Diamagnetism and the Landau bound combined

(a) A particle in the plane has H = Π² + V, where Π = p − A and ħ = 2m = 1. The field curl A is B = 3r/4 + 8, and V = r² − 1/(2r). Enclose its lowest energy E₀ over all angular momenta.
(b) As in (a), with V = 2r² − 1/(2r).

Bounds are rounded outwards (lower ones down, upper ones up). Gaps and percentages come from the rounded numbers as printed.

(a) As [Π₁, Π₂] = iB, Π² − B is a square. By the diamagnetic inequality also Π² ≥ div W − W² for any radial field W, with div W = W′ + W/r. Mixing them in shares θ and 1 − θ gives H ≥ U = V + θB + (1 − θ)(div W − W²).

θ = 0 with W = r/2 + 1/2 has
  U = r² − 1/(2r) + (−r²/4 − r/2 + 3/4 + 1/(2r)) = 3r²/4 − r/2 + 3/4
  U − 2/3 = 3r²/4 − r/2 + 1/12 = (3/4)(r − 1/3)² ≥ 0
so E₀ ≥ 2/3 > 0.666.

θ = 3/4 with W = r + 2 has
  U = r² − 1/(2r) + (3/4)(3r/4 + 8) + (1/4)(−r² − 4r − 2 + 2/r) = 3r²/4 − 7r/16 + 11/2
  U − 521/96 = 3r²/4 − 7r/16 + 7/96 = (3/4)(r − 7/24)² + 7/768 ≥ 0
so E₀ ≥ 521/96 > 5.427.

Upper bound. Take A azimuthal, of size r²/4 + 4r. Radial states see the potential r⁴/16 + 2r³ + 17r² − 1/(2r). The state ψ = e^(−a²r²/2) has ⟨rⁿ⁺²⟩/⟨rⁿ⟩ = (n + 2)/(2a²) and ⟨r⟩ = √π/(2a), and kinetic energy a². So ⟨H⟩ = a² + 1/(8a⁴) + 3√π/(2a³) + 17/a² − √π·a/2, which has a minimum near a = 2.20, and a = 9/4 gives E₀ ≤ 81/16 + 32/6561 + 32√π/243 + 272/81 − 9√π/8 < 6.665.

So 5.427 ≤ E₀ ≤ 6.665, a gap of 15% of ⟨Π²⟩ (8.45). Numerically (uncertified) E₀ ≈ 6.6224. On the same scale the lower bounds 0.666 and 5.427 miss it by 70% and 14%, and the upper by 0.50%.

(b) θ = 0 with W = r + 1/2 has
  U = 2r² − 1/(2r) + (−r² − r + 7/4 + 1/(2r)) = r² − r + 7/4
  U − 3/2 = r² − r + 1/4 = (r − 1/2)² ≥ 0
so E₀ ≥ 3/2 = 1.5.

θ = 3/4 with W = 2r + 2 has
  U = 2r² − 1/(2r) + (3/4)(3r/4 + 8) + (1/4)(−4r² − 8r + 2/r) = r² − 23r/16 + 6
  U − 87/16 = r² − 23r/16 + 9/16 = (r − 3/4)² + r/16 ≥ 0
so E₀ ≥ 87/16 > 5.43.

Upper bound. Take A azimuthal, of size r²/4 + 4r. Radial states see the potential r⁴/16 + 2r³ + 18r² − 1/(2r). The state ψ = e^(−a²r²/2) has ⟨rⁿ⁺²⟩/⟨rⁿ⟩ = (n + 2)/(2a²) and ⟨r⟩ = √π/(2a), and kinetic energy a². So ⟨H⟩ = a² + 1/(8a⁴) + 3√π/(2a³) + 18/a² − √π·a/2, which has a minimum near a = 2.23, and a = 7/3 gives E₀ ≤ 49/9 + 81/19208 + 81√π/686 + 162/49 − 7√π/6 < 6.90.

So 5.43 ≤ E₀ ≤ 6.90, a gap of 17% of ⟨Π²⟩ (8.48). Numerically (uncertified) E₀ ≈ 6.826. On the same scale the lower bounds 1.50 and 5.43 miss it by 63% and 16%, and the upper by 0.87%.